The hyperfine ground state of a trapped electron with 56 nuclei

A spin 1/2, S₁, has H = Σ A S₁·I (model values, MHz) with 8 × ³⁵Cl (I = 3/2, A = 24), 12 × ³⁹K (I = 3/2, A = 12), 12 × ³⁵Cl (I = 3/2, A = 5) and 24 × ²³Na (I = 3/2, A = 3). Bound the lowest energy E₀.

Bounds are rounded outwards (lower ones down, upper ones up), term by term in the sums for δ. Errors come from the printed bounds.

E₀ is at least the sum of the minima of H's parts, and for spins a ≤ b a dot product lies between −a(b+1) and ab. Nucleus by nucleus, E₀ ≥ −8×24×(1/2)×(3/2 + 1) − 12×12×(1/2)×(3/2 + 1) − 12×5×(1/2)×(3/2 + 1) − 24×3×(1/2)×(3/2 + 1) = −585.

Call the groups' total spins S₂ to S₅. A star of bonds has no sign problem, so by Perron–Frobenius the ground state has each at its largest size, K = 8×3/2 = 12 for S₂, 12×3/2 = 18 for S₃, 12×3/2 = 18 for S₄ and 24×3/2 = 36 for S₅. Lieb–Mattis gives its total spin, S = |12 + 18 + 18 + 36 − 1/2| = 167/2. The collinear state gives E₀ ≤ −(1/2)×(24×12 + 12×18 + 5×18 + 3×36) = −351, and group by group E₀ ≥ −24×(1/2)×(12 + 1) − 12×(1/2)×(18 + 1) − 5×(1/2)×(18 + 1) − 3×(1/2)×(36 + 1) = −373.

Slice the couplings into nested layers, each with one coupling to a sum of spins S(…):
  12 S₁·S₂ ≥ −12×(1/2)×(12 + 1) = −78
  7 S₁·S(2,3) ≥ −7×(1/2)×(30 + 1) = −108.5
  2 S₁·S(2,3,4) ≥ −2×(1/2)×(48 + 1) = −49
  3 S₁·S(2,3,4,5) ≥ −3×(1/2)×(84 + 1) = −127.5
So E₀ ≥ −363.

For spin 1/2 and A > 0 the ground state has every group up and the central spin down, mixed with single flip-flops. Its energy is −ΣAK/2 − δ, where the secular equation reads δ = Σ A²K/(2ΣAK + 2δ − A). Here 2ΣAK = 1404 and A²K = 24²×12 = 6912, 12²×18 = 2592, 5²×18 = 450, 3²×36 = 324. The right side falls with δ, so upper and lower bounds alternate, starting from half the largest A:
  δ ≤ 12 gives δ ≥ 6912/1404 + 2592/1416 + 450/1423 + 324/1425 ≥ 4.923 + 1.83 + 0.316 + 0.227 = 7.296
  δ ≥ 7.296 gives δ ≤ 6912/1394.592 + 2592/1406.592 + 450/1413.592 + 324/1415.592 ≤ 4.957 + 1.843 + 0.319 + 0.229 = 7.348
So E₀ ≥ −(1404/4 + 7.348) = −358.348, and E₀ ≤ −358.296.

From above, couple spins of sizes a and b to c (a ⊗ b → c), step by step. In a coupled state Sᵢ acts as gᵢS(X) (projection theorem), with g = 1 at first. Joining X to Y adds the energy G times the product S(X)·S(Y), where G = Σ A gᵢgⱼ over the bonds between them:
  Align S(2,3) to 30: g = 2/5 for spin 12 and 3/5 for spin 18.
  Align S(4,5) to 54: g = 1/3 for spin 18 and 2/3 for spin 36.
  S₁ with S(2,3), 1/2 ⊗ 30 → 59/2: product (899.75 − 0.75 − 930)/2 = −15.5, G = 24×(2/5) + 12×(3/5) = 16.8, energy −260.4; g scales by (0.75 − 15.5)/899.75 = −1/61 and 62/61.
  S(1,2,3) with S(4,5), 59/2 ⊗ 54 → 167/2: product (7055.75 − 899.75 − 2970)/2 = 1593, G = 5×(−1/61)×(1/3) + 3×(−1/61)×(2/3) = −11/183, energy −5841/61.
So E₀ ≤ −260.4 − 5841/61 < −356.15, with S = 167/2.

Diagonalizing 5 states certifies −358.3458 ≤ E₀ ≤ −358.3457 MHz. Measured from the upper end, and relative to the 7.3457 that it gains below the collinear state, the errors are 3086% for nuclei, 199% for groups, 63% for layers, 0.031% for δ's lower bound on E₀ and 30% for the coupled state. At total Sᶻ = 167/2, ⟨Sᶻ⟩ ≈ −0.490 for S₁, 11.993 for S₂, 17.997 for S₃, 18.000 for S₄ and 36.000 for S₅.